Proving the ground-state spin of a seven-site cluster with 14 bonds as a hopping varies

The seven sites have one orbital each, and the 14 bonds are 1–2–…–7, 1–3, 1–6, 1–7, 2–7, 3–7, 4–6, 4–7 and 5–7. The Hamiltonian is H = −t Σ hᵢⱼ + U Σ nᵢ↑nᵢ↓, where hᵢⱼ = Σσ (c†ᵢσ cⱼσ + h.c.) hops along a bond. Here t = −1 and U = 4, so energies are in units of |t|.

Let H(λ) be this Hamiltonian with the hopping on 1–2, 2–3, 4–5 and 5–6 multiplied by λ. E(S) is the finite model's lowest energy with six electrons and total spin S. Which spin is lowest at each point of 1 ≤ λ ≤ 2?

Lower bounds are rounded down, intervals where the spin is proved are rounded inwards, and those that contain a crossing outwards. Percentages come from the printed intervals.

Values on a grid prove nothing in between, but each E is a minimum of functions linear in λ, and so is concave. It therefore lies above the chord through any two lower bounds, between their points, and below the straight line ⟨H(λ)⟩ of any one trial state, whose slope is that state's hopping energy on the scaled bonds per unit λ. The lower bounds below come from verified Cholesky factorizations (the numbers of multiplets are 490 for S = 0 and 588 for S = 1; 0.8 s in all), and the lines from the lowest state at each point, rounded upwards.

λ | E(0) ≥ | line above E(0) | E(1) ≥ | line above E(1) | other spins ≥
1 | −6.4258 | −4.3498 − 2.0759λ | −6.0847 | −2.988 − 3.0965λ | −5.4179
1.45 | −7.5909 | −3.0913 − 3.103λ | −7.5882 | −2.4826 − 3.521λ | −6.5829
1.5 | −7.7484 | −2.9543 − 3.1959λ | −7.7650 | −2.4397 − 3.5501λ | −6.7574
2 | −9.5068 | −2.0004 − 3.7531λ | −9.5966 | −2.0854 − 3.7555λ | −8.5807

The lines above E(1) from λ = 1.5 and 2 meet at λ ≈ 1.72493, at a height of −8.5634. The nearest rival chord, under E(0), is at −8.5394 there and clears both ends too, so S = 1 on that whole interval. Between λ = 1.45 and 1.5, the chord under E(1) minus the line −3.0913 − 3.103λ above E(0) goes from 0.00245 to −0.0192, which gives S = 0 from 1.45 up to 1.4556. Between λ = 1.5 and 1.45, the chord under E(0) minus the line −2.4397 − 3.5501λ above E(1) goes from 0.01645 to −0.003555, which gives S = 1 from 1.5 down to 1.459. The points were chosen one at a time, each near the middle of a long stretch that was still open. Using every interval's chords and the lines from its two ends, they decide this much:

point added | proved | share of the range left open
1 and 2 | S = 0 on (1, 1.23); S = 1 on (1.87, 2) | 64%
1.5 | S = 0 on (1, 1.39); S = 1 on (1.49, 2) | 10%
1.45 | S = 0 on (1, 1.4556); S = 1 on (1.4577, 2) | 0.21%

The singlet and the triplet cross somewhere in 1.4556 ≤ λ ≤ 1.4577. At λ = 1.45 their lines' slopes are −3.103 and −3.521, so raising λ favours the triplet.